Temple's inequality for the Bose–Hubbard model on an open chain of three sites

The bonds ⟨ij⟩ are 1–2, 2–3. N bosons have H = −Σ t(bᵢ†bⱼ + bⱼ†bᵢ) + Σ U nᵢ(nᵢ − 1)/2. Enclose the lowest eigenvalue E₀ for
  (a) N = 3; t = 1; U = 12
  (b) N = 3; t = 1; U = 3
  (c) N = 3; t = 1; U = 8 on site 2 and 20 elsewhere

Bounds on energies and overlaps are rounded outwards (lower ones down, upper ones up). Percentages come from the rounded numbers as printed.

(a) Use the symmetric wavefunction ψ of the N positions, labelled by the sites' occupations. A hop from a site with n bosons then carries a factor n. No off-diagonal element is positive, so by Perron–Frobenius some ground state is nonnegative and has every symmetry. Up to the site permutation (1 3), the amplitudes (with their weights) are ψ₁ on 300 (2), ψ₂ on 210 (6), ψ₃ on 201 (6), ψ₄ on 120 (6), ψ₅ on 111 (6), ψ₆ on 030 (1). The weight w counts the configurations that share an amplitude, times N!/Π nᵢ!. H is symmetric for the squared norm Σ wψ², and ⟨H⟩ = Σ wψ(Hψ)/Σ wψ². On the amplitudes, H acts as
  (Hψ)₁ = 36ψ₁ − 3ψ₂
  (Hψ)₂ = −ψ₁ + 12ψ₂ − ψ₃ − 2ψ₄
  (Hψ)₃ = −ψ₂ + 12ψ₃ − 2ψ₅
  (Hψ)₄ = −2ψ₂ + 12ψ₄ − 2ψ₅ − ψ₆
  (Hψ)₅ = −2ψ₃ − 2ψ₄
  (Hψ)₆ = −6ψ₄ + 36ψ₆

Delete row and column 5. What is left maps (1, 5, 2, 5, 2) to (21, 47, 19, 48, 42), so none of its levels is below the smallest entry-by-entry ratio of the second vector to the first (Barta). By interlacing, the second level of these equations is at least β = 47/5. Then ⟨(H − E₀)(H − β)⟩ ≥ 0 gives E₀ ≥ ⟨H⟩ − σ²/(β − ⟨H⟩), for a state of variance σ² with ⟨H⟩ < β (Temple), while E₀ ≤ ⟨H⟩.

ψ = (0, 0, 1, 1, 4, 0) has Hψ = (0, −3, 4, 4, −4, −6), and
  ⟨ψ|ψ⟩ = 6 + 6 + 96 = 108
  ⟨ψ|Hψ⟩ = 24 + 24 − 96 = −48
  ⟨Hψ|Hψ⟩ = 54 + 96 + 96 + 96 + 36 = 378
So ⟨H⟩ = −48/108 = −4/9 ≤ −0.4444 and σ² = 378/108 − (48/108)² ≈ 3.3025. In terms of the three sums, Temple's bound is (β⟨ψ|Hψ⟩ − ⟨Hψ|Hψ⟩)/(β⟨ψ|ψ⟩ − ⟨ψ|Hψ⟩), so E₀ ≥ [(47/5)·(−48) − 378]/[(47/5)·108 + 48] = −691/886 ≥ −0.7800.

ψ = (0, 1, 3, 3, 16, 0) has Hψ = (−3, 3, 3, 2, −12, −18), and
  ⟨ψ|ψ⟩ = 6 + 54 + 54 + 1536 = 1650
  ⟨ψ|Hψ⟩ = 18 + 54 + 36 − 1152 = −1044
  ⟨Hψ|Hψ⟩ = 18 + 54 + 54 + 24 + 864 + 324 = 1338
So ⟨H⟩ = −1044/1650 = −174/275 ≤ −0.6327 and σ² = 1338/1650 − (1044/1650)² ≈ 0.4106. Then E₀ ≥ [(47/5)·(−1044) − 1338]/[(47/5)·1650 + 1044] ≥ −0.6737. This state's squared overlap with the ground state is at least (β − ⟨H⟩)/(β − E₀) (Eckart), and so by the lower bound at least 0.995.

Hence −0.6737 ≤ E₀ ≤ −0.6327, a gap of 6.5% of the trial energy's depth below the best unsymmetrized configuration (at 0). Numerically (uncertified) E₀ ≈ −0.6551, so the upper bound has 55% of the slack.

(b) Now
  (Hψ)₁ = 9ψ₁ − 3ψ₂
  (Hψ)₂ = −ψ₁ + 3ψ₂ − ψ₃ − 2ψ₄
  (Hψ)₃ = −ψ₂ + 3ψ₃ − 2ψ₅
  (Hψ)₄ = −2ψ₂ + 3ψ₄ − 2ψ₅ − ψ₆
  (Hψ)₅ = −2ψ₃ − 2ψ₄
  (Hψ)₆ = −6ψ₄ + 9ψ₆

Delete row and column 5. What is left maps (2, 5, 2, 5, 4) to (3, 1, 1, 1, 6), so β = 1/5.

ψ = (0, 1, 2, 2, 4, 1) has Hψ = (−3, −3, −3, −5, −8, −3), and
  ⟨ψ|ψ⟩ = 6 + 24 + 24 + 96 + 1 = 151
  ⟨ψ|Hψ⟩ = −18 − 36 − 60 − 192 − 3 = −309
  ⟨Hψ|Hψ⟩ = 18 + 54 + 54 + 150 + 384 + 9 = 669
So ⟨H⟩ = −309/151 ≤ −2.0463 and σ² = 669/151 − (309/151)² ≈ 0.2429. Then E₀ ≥ [(1/5)·(−309) − 669]/[(1/5)·151 + 309] = −1827/848 ≥ −2.1545.

ψ = (1, 5, 7, 9, 15, 5) has Hψ = (−6, −11, −14, −18, −32, −9), and
  ⟨ψ|ψ⟩ = 2 + 150 + 294 + 486 + 1350 + 25 = 2307
  ⟨ψ|Hψ⟩ = −12 − 330 − 588 − 972 − 2880 − 45 = −4827
  ⟨Hψ|Hψ⟩ = 72 + 726 + 1176 + 1944 + 6144 + 81 = 10143
So ⟨H⟩ = −4827/2307 = −1609/769 ≤ −2.0923 and σ² = 10143/2307 − (4827/2307)² ≈ 0.0188. Then E₀ ≥ [(1/5)·(−4827) − 10143]/[(1/5)·2307 + 4827] = −9257/4407 ≥ −2.1006. This state's squared overlap with the ground state is at least 0.996.

Hence −2.1006 ≤ E₀ ≤ −2.0923, a gap of 0.40% of the trial energy's depth below the best unsymmetrized configuration (at 0). Numerically E₀ ≈ −2.09445, so the lower bound has 74% of the slack.

(c) Now
  (Hψ)₁ = 60ψ₁ − 3ψ₂
  (Hψ)₂ = −ψ₁ + 20ψ₂ − ψ₃ − 2ψ₄
  (Hψ)₃ = −ψ₂ + 20ψ₃ − 2ψ₅
  (Hψ)₄ = −2ψ₂ + 8ψ₄ − 2ψ₅ − ψ₆
  (Hψ)₅ = −2ψ₃ − 2ψ₄
  (Hψ)₆ = −6ψ₄ + 24ψ₆

Delete row and column 5. What is left maps (1, 1, 1, 5, 2) to (57, 8, 19, 36, 18), so β = 36/5.

ψ = (0, 0, 0, 1, 4, 0) has Hψ = (0, −2, −8, 0, −2, −6), and
  ⟨ψ|ψ⟩ = 6 + 96 = 102
  ⟨ψ|Hψ⟩ = −48
  ⟨Hψ|Hψ⟩ = 24 + 384 + 24 + 36 = 468
So ⟨H⟩ = −48/102 = −8/17 ≤ −0.4705 and σ² = 468/102 − (48/102)² ≈ 4.3668. Then E₀ ≥ [(36/5)·(−48) − 468]/[(36/5)·102 + 48] = −339/326 ≥ −1.0399.

ψ = (0, 0, 1, 3, 12, 1) has Hψ = (0, −7, −4, −1, −8, 6), and
  ⟨ψ|ψ⟩ = 6 + 54 + 864 + 1 = 925
  ⟨ψ|Hψ⟩ = −24 − 18 − 576 + 6 = −612
  ⟨Hψ|Hψ⟩ = 294 + 96 + 6 + 384 + 36 = 816
So ⟨H⟩ = −612/925 ≤ −0.6616 and σ² = 816/925 − (612/925)² ≈ 0.4444. Then E₀ ≥ [(36/5)·(−612) − 816]/[(36/5)·925 + 612] = −1088/1515 ≥ −0.7182. This state's squared overlap with the ground state is at least 0.992.

Hence −0.7182 ≤ E₀ ≤ −0.6616, a gap of 8.6% of the trial energy's depth below the best unsymmetrized configuration (at 0). Numerically E₀ ≈ −0.6835, so the lower bound has 61% of the slack.